A pentagon in the magnetic field B = 0.8

The vertices are (0, 0), (4, 0), (8, 5), (3, 5) and (0, 4). Bound the lowest eigenvalue λ₁ of the continuum (−i∇ − A)², with curl A = B and hard walls.

Bounds, including that on |A|, are rounded outwards (lower ones down, upper ones up). Percentages come from the printed bounds.

The flux is 0.8×28.5/2π = 3.63 quanta. Take A = B(0.1x − 0.7y + 1.4, 0.3x − 0.1y − 0.8).

corner | A/B | squared
(0, 0) | (1.4, −0.8) | 2.6
(4, 0) | (1.8, 0.4) | 3.4
(8, 5) | (−1.3, 1.1) | 2.9
(3, 5) | (−1.8, −0.4) | 3.4
(0, 4) | (−1.4, −1.2) | 3.4

So |A| ≤ 1.85B, and by the triangle inequality no √λₙ moves faster than 1.85 per unit of B. If the bound so carried for level n exceeds Ritz value n − 1, Lehmann–Goerisch restores tight lower bounds below n. Each step thus spends at least one level. At B = 0, where Lehmann–Goerisch starts the chain from Liu's bound on a higher level, 0.75227 ≤ λ₁ ≤ 0.75228. Each row carries one bound to the next field, checks it against the Ritz value below it, and encloses λ₁ there.

at the old B | new B | carried bound | Ritz | λ₁
λ₂₄ ≥ 12.80 | 0.005 | (√12.80 − 0.00925)² ≥ 12.73 | λ₂₃ ≤ 12.58 | 0.7522 to 0.7523
λ₂₂ ≥ 12.26 | 0.04 | (√12.26 − 0.06475)² ≥ 11.81 | λ₂₁ ≤ 11.62 | 0.7529 to 0.7530
λ₂₁ ≥ 11.53 | 0.07 | (√11.53 − 0.0555)² ≥ 11.15 | λ₂₀ ≤ 11.03 | 0.7543 to 0.7544
λ₂₀ ≥ 10.92 | 0.09 | (√10.92 − 0.037)² ≥ 10.67 | λ₁₉ ≤ 10.57 | 0.7556 to 0.7557
λ₁₉ ≥ 10.47 | 0.11 | (√10.47 − 0.037)² ≥ 10.23 | λ₁₈ ≤ 10.15 | 0.7573 to 0.7574
λ₁₈ ≥ 10.04 | 0.13 | (√10.04 − 0.037)² ≥ 9.806 | λ₁₇ ≤ 9.724 | 0.7593 to 0.7594
λ₁₇ ≥ 9.635 | 0.17 | (√9.635 − 0.074)² ≥ 9.181 | λ₁₆ ≤ 9.122 | 0.7643 to 0.7644
λ₁₆ ≥ 9.065 | 0.215 | (√9.065 − 0.08325)² ≥ 8.570 | λ₁₅ ≤ 8.519 | 0.7715 to 0.7716
λ₁₅ ≥ 8.480 | 0.255 | (√8.480 − 0.074)² ≥ 8.054 | λ₁₄ ≤ 7.993 | 0.7793 to 0.7794
λ₁₄ ≥ 7.952 | 0.29 | (√7.952 − 0.06475)² ≥ 7.591 | λ₁₃ ≤ 7.524 | 0.7872 to 0.7873
λ₁₃ ≥ 7.483 | 0.31 | (√7.483 − 0.037)² ≥ 7.281 | λ₁₂ ≤ 7.243 | 0.7922 to 0.7923
λ₁₂ ≥ 7.207 | 0.375 | (√7.207 − 0.12025)² ≥ 6.575 | λ₁₁ ≤ 6.519 | 0.8104 to 0.8106
λ₁₁ ≥ 6.502 | 0.44 | (√6.502 − 0.12025)² ≥ 5.903 | λ₁₀ ≤ 5.876 | 0.8320 to 0.8321
λ₁₀ ≥ 5.841 | 0.475 | (√5.841 − 0.06475)² ≥ 5.532 | λ₉ ≤ 5.507 | 0.8450 to 0.8451
λ₉ ≥ 5.492 | 0.525 | (√5.492 − 0.0925)² ≥ 5.067 | λ₈ ≤ 5.028 | 0.8651 to 0.8652
λ₈ ≥ 5.014 | 0.615 | (√5.014 − 0.1665)² ≥ 4.296 | λ₇ ≤ 4.277 | 0.9058 to 0.9059
λ₇ ≥ 4.261 | 0.645 | (√4.261 − 0.0555)² ≥ 4.034 | λ₆ ≤ 4.009 | 0.9206 to 0.9207
λ₆ ≥ 3.999 | 0.765 | (√3.999 − 0.222)² ≥ 3.160 | λ₅ ≤ 3.125 | 0.9858 to 0.9859
λ₅ ≥ 3.121 | 0.795 | (√3.121 − 0.0555)² ≥ 2.927 | λ₄ ≤ 2.908 | 1.003 to 1.004
λ₄ ≥ 2.900 | 0.8 | (√2.900 − 0.00925)² ≥ 2.868 | λ₃ ≤ 2.093 | 1.00658 to 1.00660

After 20 steps with 631 quintic functions (4.9 s), 1.00658 ≤ λ₁ ≤ 1.00660, a width of 0.0079% of the magnetic shift, which is about 1.00660 − 0.75227 = 0.25433. Also 1.444 ≤ λ₂ ≤ 1.445 and 2.092 ≤ λ₃ ≤ 2.093. The Landau bound λ₁ ≥ B reaches 79% of λ₁, and the diamagnetic bound, which is the field-free 0.75227, reaches 75%. Uncertified, the field-free state has the position covariance C ≈ [1.12, 0.213; 0.213, 0.758], so its shift B² det C/tr C ≈ 0.274 in the best linear gauge is 1.08 times the true one.